Shooting with a truncated series for a quadratic-plus-quartic potential in five dimensions

(a) A particle in five dimensions has H = −∇² + V with V = 2r⁴ + 4r² (ħ²/2m = 1). E₀ is its lowest energy. Enclose E₀ with a few terms of a Taylor series.
(b) E₀ is its lowest energy with angular momentum ℓ = 1. The rest is as in (a).
(c) E₀ is its lowest energy with angular momentum ℓ = 3. The rest is as in (a).

(a) The ground state has no node, so work among radial states. Here ∇²ψ = ψ″ + 4ψ′/r, with weight r⁴.

Solve (H − E)Pφ = 0 by a series P = Σcₙrⁿ with c₀ = 1, and cut it off, leaving (H − E)Pφ = Rφ. If P > 0 and R ≥ 0, Barta's inequality gives E₀ ≥ E. If R ≤ 0 up to a first zero of P, then Pφ cut off there is a trial state, and E₀ ≤ E.

With E = 62/5 and φ = e^(−r²), n(n + 3)cₙ = (4n − 52/5)cₙ₋₂ + 2cₙ₋₆. So c₂ = (−12/5)/10 = −6/25, c₄ = (−168/125)/28 = −6/125 and c₆ = (−408/625 + 2)/54 = 421/16875. Stopping there,
  P = 421r⁶/16875 − 6r⁴/125 − 6r²/25 + 1 = (r² − 3)²(421r²/16875 + 572/5625) + 91r²/625 + 53/625 > 0
  R = 842r¹⁰/16875 − 12r⁸/125 + 184r⁶/3125 = (9/230)r⁶(r² − 92/75)² + 8357r¹⁰/776250 ≥ 0
so E₀ ≥ 62/5 = 12.4.

With E = 13 and φ = e^(−3r²/2), n(n + 3)cₙ = (6n − 10)cₙ₋₂ − 5cₙ₋₄ + 2cₙ₋₆. So c₂ = 2/10 = 1/5 and c₄ = (14/5 − 5)/28 = −11/140. Stopping there,
  P(3) = 1 + 9/5 − 891/140 < 0
  −R = 11r⁸/70 − 111r⁶/140 + 73r⁴/70 = (11/70)r⁴(r² − 111/44)² + 527r⁴/12320 ≥ 0 up to r = 3
so E₀ ≤ 13.

So 12.40 ≤ E₀ ≤ 13.00, a gap of 4.7% of the zero-point energy. Numerically (uncertified) E₀ ≈ 12.743. On the same scale the lower bound misses it by 2.7%, and the upper by 2.0%.

(b) Writing ψ = rYf(r), with Y a spherical harmonic, makes f a radial function in 7 dimensions, with ∇²f = f″ + 6f′/r and weight r⁶.

With E = 17 and φ = e^(−7r²/4), n(n + 5)cₙ = (7n − 13/2)cₙ₋₂ − (33/4)cₙ₋₄ + 2cₙ₋₆. So c₂ = (15/2)/14 = 15/28 and c₄ = (645/56 − 33/4)/36 = 61/672. Stopping there,
  P = 61r⁴/672 + 15r²/28 + 1 > 0
  R = 61r⁸/336 + 289r⁶/896 + 1079r⁴/1344 ≥ 0
so E₀ ≥ 17.

With E = 19 and φ = e^(−3r²/2), n(n + 5)cₙ = (6n − 10)cₙ₋₂ − 5cₙ₋₄ + 2cₙ₋₆. So c₂ = 2/14 = 1/7 and c₄ = (2 − 5)/36 = −1/12. Stopping there,
  P(3) = 1 + 9/7 − 27/4 < 0
  −R = r⁸/6 − 59r⁶/84 + 37r⁴/42 = (1/6)r⁴(r² − 59/28)² + 221r⁴/1568 ≥ 0 up to r = 3
so E₀ ≤ 19.

So 17.00 ≤ E₀ ≤ 19.00, a gap of 11% of the height above the bottom of the well. Numerically (uncertified) E₀ ≈ 18.599. On the same scale the lower bound misses it by 8.6%, and the upper by 2.2%.

(c) Writing ψ = r³Yf(r), with Y a spherical harmonic, makes f a radial function in 11 dimensions, with ∇²f = f″ + 10f′/r and weight r¹⁰.

With E = 30 and φ = e^(−2r²), n(n + 9)cₙ = (8n − 2)cₙ₋₂ − 12cₙ₋₄ + 2cₙ₋₆. So c₂ = 14/22 = 7/11 and c₄ = (210/11 − 12)/52 = 3/22. Stopping there,
  P = 3r⁴/22 + 7r²/11 + 1 > 0
  R = 3r⁸/11 − 4r⁶/11 + 7r⁴/11 = (3/11)r⁴(r² − 2/3)² + 17r⁴/33 ≥ 0
so E₀ ≥ 30.

With E = 32 and φ = e^(−2r²), n(n + 9)cₙ = (8n − 4)cₙ₋₂ − 12cₙ₋₄ + 2cₙ₋₆. So c₂ = 12/22 = 6/11, c₄ = (168/11 − 12)/52 = 9/143 and c₆ = (36/13 − 72/11 + 2)/90 = −127/6435. Stopping there,
  P(4) = 1 + 96/11 + 2304/143 − 520192/6435 < 0
  −R = 254r¹⁰/6435 − 778r⁸/2145 + 28r⁶/33 = (254/6435)r⁶(r² − 1167/254)² + 8317r⁶/544830 ≥ 0 up to r = 4
so E₀ ≤ 32.

So 30.00 ≤ E₀ ≤ 32.00, a gap of 6.4% of the height above the bottom of the well. Numerically (uncertified) E₀ ≈ 31.291. On the same scale the lower bound misses it by 4.1%, and the upper by 2.3%.